A quantum dot of 19 unit cubes in three layers

Layer 1:
· · · ·
A B C D
E F · ·

Layer 2:
G H · ·
I J K ·
L M N ·

Layer 3:
· O P ·
Q R S ·
· · · ·

Layers are stacked along z, with x to the right and y up the page. Bound the lowest eigenvalue λ of the continuum −∇² in the union of A to S, with ψ = 0 on its surface. Then bound the probabilities of some well-occupied cubes.

Bounds, including those on probabilities, are rounded outwards (lower ones down, upper ones up). Gaps and the probabilities' ranges come from the printed bounds.

Enlarging the dot lowers λ, so the enclosing 4×3×3 box gives λ ≥ π²(1/16 + 1/9 + 1/9) ≥ 2.810. The ball of the same volume 19, with a radius just under 1.6554, lies lower too (Faber–Krahn), so λ ≥ π²/1.6554² ≥ 3.601. Along a wall-to-wall chord of length ℓ, the kinetic energy is at least π²/ℓ² per unit probability. Summed over the axis-parallel chords through a point, 1/ℓ² is 1/9 + 1/9 + 1/9 = 1/3 in I and J; 1/16 + 1/9 + 1/4 = 61/144 in A and B; 1/9 + 1/9 + 1/4 = 17/36 in K, L, M, R and S; 1/9 + 1/4 + 1/4 = 11/18 in H; 1/4 + 1/4 + 1/4 = 3/4 in E, F and O; 1/16 + 1/9 + 1 = 169/144 in C; and no less in D, G, N, P and Q. So λ ≥ π²/3 ≥ 3.289.

A plane section, which costs at least its own lowest level (certified separately), can replace two of the chords. Each cube then pays for its section and for the chord normal to it.

normal | sections and their lower bounds | a cheapest cube | λ ≥
x | BFHJMOR 3.68; AEGILQ 4.31; CKNPS 7.68; D 19.73 | B: 3.68 + π²/16 | 4.29
y | ABCDIJKQRS 2.17; EFLMN 4.69; GHOP 8.58 | I: 2.17 + π²/9 | 3.26
z | GHIJKLMN 2.72; ABCDEF, OPQRS 4.69 | I: 2.72 + π²/9 | 3.81

The inscribed 2×2×2 box ABEFIJLM gives λ ≤ 3π²/4 ≤ 7.403. A better trial state mixes the normalized ground states of four boxes, each extended by zero: u₁ on ABEFIJLM (2×2×2, level 7.403), u₂ on ABCIJKQRS (3×1×3, level 12.07), u₃ on GHIJLM (2×3×1, level 13.44) and u₄ on HJOR (1×2×2, level 14.81). Where they overlap, (∫uᵢuⱼ, ∫∇uᵢ·∇uⱼ) is (0.394, 1.84) for u₁u₂; (0.486, 2.94) for u₁u₃; (0.0608, −0.150) for u₁u₄; (0.415, 1.37) for u₂u₃; (0.348, 1.63) for u₂u₄; (0.291, 1.77) for u₃u₄. These are rounded to the safe side, and ψ = 10u₁ + 2u₂ + u₃ + u₄ has ∫ψ² ≥ 136.33 and ∫|∇ψ|² ≤ 961.77, so λ ≤ 7.055.

Hersch's method gives each shared face its own number p, and adds p∫ψ² over that face to the energy on one side and −p∫ψ² on the other, which changes nothing in total. Each cube then separates into intervals with these Robin coefficients at their ends (∞ at walls), and λ is at least the lowest cube's level. The table gives each interval's two coefficients and its ground state, with rounded constants and coordinates measured within the cube, and adds up the exact levels, each rounded down.

cube | x ends: ground state | y | z | level ≥
A | (∞, −0.3): sin(1.35x) | (0.2, ∞): sin(1.69(1−y)) | (∞, −0.7): sin(0.921z) | 1.82 + 2.85 + 0.84 = 5.51
B | (0.3, 1.9): sin(1.23(1−x) + 0.58) | (0.6, ∞): sin(1.88(1−y)) | (∞, −0.9): sin(0.542z) | 1.52 + 3.53 + 0.29 = 5.34
C | (−1.9, 3.7): sinh(1.87(1−x) + 0.56) | (∞, ∞): sin(πy) | (∞, −1.3): sinh(0.978z) | −3.50 + 9.86 − 0.96 = 5.40
D | (−3.7, ∞): sinh(3.70(1−x)) | (∞, ∞): sin(πy) | (∞, ∞): sin(πz) | −13.66 + 9.86 + 9.86 = 6.06
E | (∞, −0.4): sin(1.26x) | (∞, −0.2): sin(1.43y) | (∞, −0.3): sin(1.35z) | 1.59 + 2.05 + 1.82 = 5.46
F | (0.4, ∞): sin(1.79(1−x)) | (∞, −0.6): sin(1.05y) | (∞, −0.6): sin(1.05z) | 3.20 + 1.10 + 1.10 = 5.40
G | (∞, −1.3): sinh(0.978x) | (−1.9, ∞): sinh(1.80(1−y)) | (∞, ∞): sin(πz) | −0.96 − 3.24 + 9.86 = 5.66
H | (1.3, ∞): sin(2.12(1−x)) | (−1.8, ∞): sinh(1.68(1−y)) | (∞, 0.7): sin(1.92z) | 4.49 − 2.82 + 3.68 = 5.35
I | (∞, −0.5): sin(1.17x) | (0.7, 1.9): cos(1.40y − 0.46) | (0.7, 2.1): cos(1.43z − 0.46) | 1.35 + 1.95 + 2.04 = 5.34
J | (0.5, 1.4): cos(1.23x − 0.39) | (0.9, 1.8): cos(1.45y − 0.56) | (0.9, 1.2): cos(1.33z − 0.60) | 1.52 + 2.09 + 1.76 = 5.37
K | (−1.4, ∞): sinh(1.14(1−x)) | (1.7, ∞): sin(2.22(1−y)) | (1.3, 0.8): cos(1.32z − 0.78) | −1.31 + 4.94 + 1.74 = 5.37
L | (∞, −0.4): sin(1.26x) | (∞, −0.7): sin(0.921y) | (0.3, ∞): sin(1.74(1−z)) | 1.59 + 0.84 + 3.03 = 5.46
M | (0.4, 1.6): cos(1.23x − 0.31) | (∞, −0.9): sin(0.542y) | (0.6, ∞): sin(1.88(1−z)) | 1.51 + 0.29 + 3.53 = 5.33
N | (−1.6, ∞): sinh(1.43(1−x)) | (∞, −1.7): sinh(1.55y) | (∞, ∞): sin(πz) | −2.04 − 2.42 + 9.86 = 5.40
O | (∞, 1.9): sin(2.27x) | (−1.2, ∞): sinh(0.790(1−y)) | (−0.7, ∞): sin(0.921(1−z)) | 5.14 − 0.63 + 0.84 = 5.35
P | (−1.9, ∞): sinh(1.80(1−x)) | (−1.3, ∞): sinh(0.978(1−y)) | (∞, ∞): sin(πz) | −3.24 − 0.96 + 9.86 = 5.66
Q | (∞, −1.1): sinh(0.553x) | (∞, ∞): sin(πy) | (−2.1, ∞): sinh(2.03(1−z)) | −0.31 + 9.86 − 4.12 = 5.43
R | (1.1, 0.9): cos(1.30x − 0.70) | (∞, 1.2): sin(2.09y) | (−1.2, ∞): sinh(0.790(1−z)) | 1.70 + 4.37 − 0.63 = 5.44
S | (−0.9, ∞): sin(0.542(1−x)) | (∞, 1.3): sin(2.12y) | (−0.8, ∞): sin(0.759(1−z)) | 0.29 + 4.49 + 0.57 = 5.35

Hence λ ≥ 5.33, set by M, which beats the planes' 4.29. Subdividing tightens this. Each row below uses the optimal p on its grid for the lower bound, and Rayleigh–Ritz with piecewise triquadratic functions for the upper one. Graded parts grow as 1:3:5 from both ends.

parts per side | numbers p | functions | lower | upper | gap/upper | time
1 | 30 | 63 | 5.40 | 6.24 | 13% | 10 ms
2 equal | 348 | 823 | 5.64 | 6.13 | 8.0% | 70 ms
4 equal | 3216 | 8079 | 5.85 | 6.09 | 3.9% | 1.1 s
4 graded | 3216 | 8079 | 5.90 | 6.07 | 2.8% | 1.1 s
6 graded | 11340 | 29063 | 5.976 | 6.059 | 1.4% | 15 s

Add a potential ±v where the ground state has probability P. As a trial state it gives λ(±v) ≤ λ ± vP, so with λ ≤ 6.059, Hersch's lower bounds on λ(+v) and λ(−v) confine P.

place | v | λ(+v) ≥ | λ(−v) ≥ | proved range of P | best trial state
J | 2 | 6.422 | 5.257 | 18.1% to 40.1% | 28.3%
I | 5 | 6.398 | 4.867 | 6.7% to 23.9% | 13.9%
M | 5 | 6.291 | 5.154 | 4.6% to 18.1% | 10.6%